Temple's inequality for a Coulomb-plus-cubic potential in three dimensions

(a) A particle in three dimensions has H = −∇² + V with V = r³/2 − 10/r (ħ²/2m = 1). E₀ is its lowest energy. Enclose E₀ from the mean and variance of H in simple states, with a proved bound on the next level.
(b) E₀ is its lowest energy with angular momentum ℓ = 2. The rest is as in (a).

Bounds are rounded outwards (lower ones down, upper ones up), and energy variances are rounded up. Gaps and percentages come from the rounded numbers as printed.

(a) The ground state has no node, so work among radial states. Here ∇²ψ = ψ″ + 2ψ′/r, with weight r².

Let E₁ be the next level in this sector. The Coulomb potential V₀ = −10/r has levels eₙ = −25/(n + 1)². Since
  V − V₀ = r³/2 ≥ 0
min–max gives E₁ ≥ −25/4.

If E₁ ≥ ρ, then (H − E₀)(H − ρ) ≥ 0, so a state of mean energy η < ρ and variance σ² gives Temple's bounds η − σ²/(ρ − η) ≤ E₀ ≤ η. Take ρ = −25/4.

For ψ = φ = e^(−5r), (H + 25)ψ = (r³/2)φ. Averaging over the normalized φ², ⟨rⁿ⁺¹⟩/⟨rⁿ⟩ = (n + 3)/10, so ⟨r³⟩ = 3/50 and ⟨r⁶⟩ = 63/3125. Then
  (ψ, (H + 25)ψ) = ⟨r³/2⟩ = 3/100
  ‖(H + 25)ψ‖² = ⟨r⁶/4⟩ = 63/12500
so η = −25 + 3/100 = −2497/100 and σ² = 63/12500 − (3/100)² = 207/50000. Thus E₀ ≥ −2497/100 − (207/50000)/(−25/4 + 2497/100) > −24.970222.

So −24.970222 ≤ E₀ ≤ −24.970000, a gap of 0.00088% of the kinetic energy (25.1). Numerically (uncertified) E₀ ≈ −24.9702075. On the same scale the lower bound misses it by under 0.0001%, and the upper by 0.00083%. By Eckart's inequality this state has a squared overlap of at least (ρ − η)/(ρ − E₀) ≥ (468/25)/(−25/4 + 24.970222) ≥ 0.999988 with the true one.

(b) Writing ψ = r²Yf(r), with Y a spherical harmonic, makes f a radial function in 7 dimensions, with ∇²f = f″ + 6f′/r and weight r⁶.

The isotonic potential V₀ = 16r²/9 − 4/r² has levels eₙ = (4/3)(4n + 5). Since
  r²(V − V₀ + 22/3) = r⁵/2 − 16r⁴/9 + 22r²/3 − 10r + 4 = (r − 1)²[(r − 2)²(r/2 + 35/36) + (1/4)(r − 2/3)² + r/6] + r/18 ≥ 0
min–max gives E₁ ≥ 12 − 22/3 = 14/3.

Take ρ = 14/3.

For f = φ = e^(−5r/2), (H + 25/4)f = (r³/2 + 5/r)φ. Averaging over the normalized φ², ⟨rⁿ⁺¹⟩/⟨rⁿ⟩ = (n + 7)/5, so ⟨1/r²⟩ = 5/6, ⟨1/r⟩ = 5/6, ⟨r²⟩ = 56/25, ⟨r³⟩ = 504/125 and ⟨r⁶⟩ = 133056/3125. Then
  (f, (H + 25/4)f) = ⟨r³/2 + 5/r⟩ = 252/125 + 25/6 = 4637/750
  ‖(H + 25/4)f‖² = ⟨r⁶/4 + 5r² + 25/r²⟩ = 33264/3125 + 56/5 + 125/6 = 800209/18750
so η = −25/4 + 4637/750 = −101/1500 and σ² = 800209/18750 − (4637/750)² < 4.46. Thus E₀ ≥ −101/1500 − 4.46/(14/3 + 101/1500) > −1.01.

So −1.01 ≤ E₀ ≤ −0.06, a gap of 15% of the kinetic energy (6.47). Numerically (uncertified) E₀ ≈ −0.388. On the same scale the lower bound misses it by 9.6%, and the upper by 5.1%. By Eckart's inequality this state has a squared overlap of at least (ρ − η)/(ρ − E₀) ≥ (2367/500)/(14/3 + 1.01) ≥ 0.83 with the true one.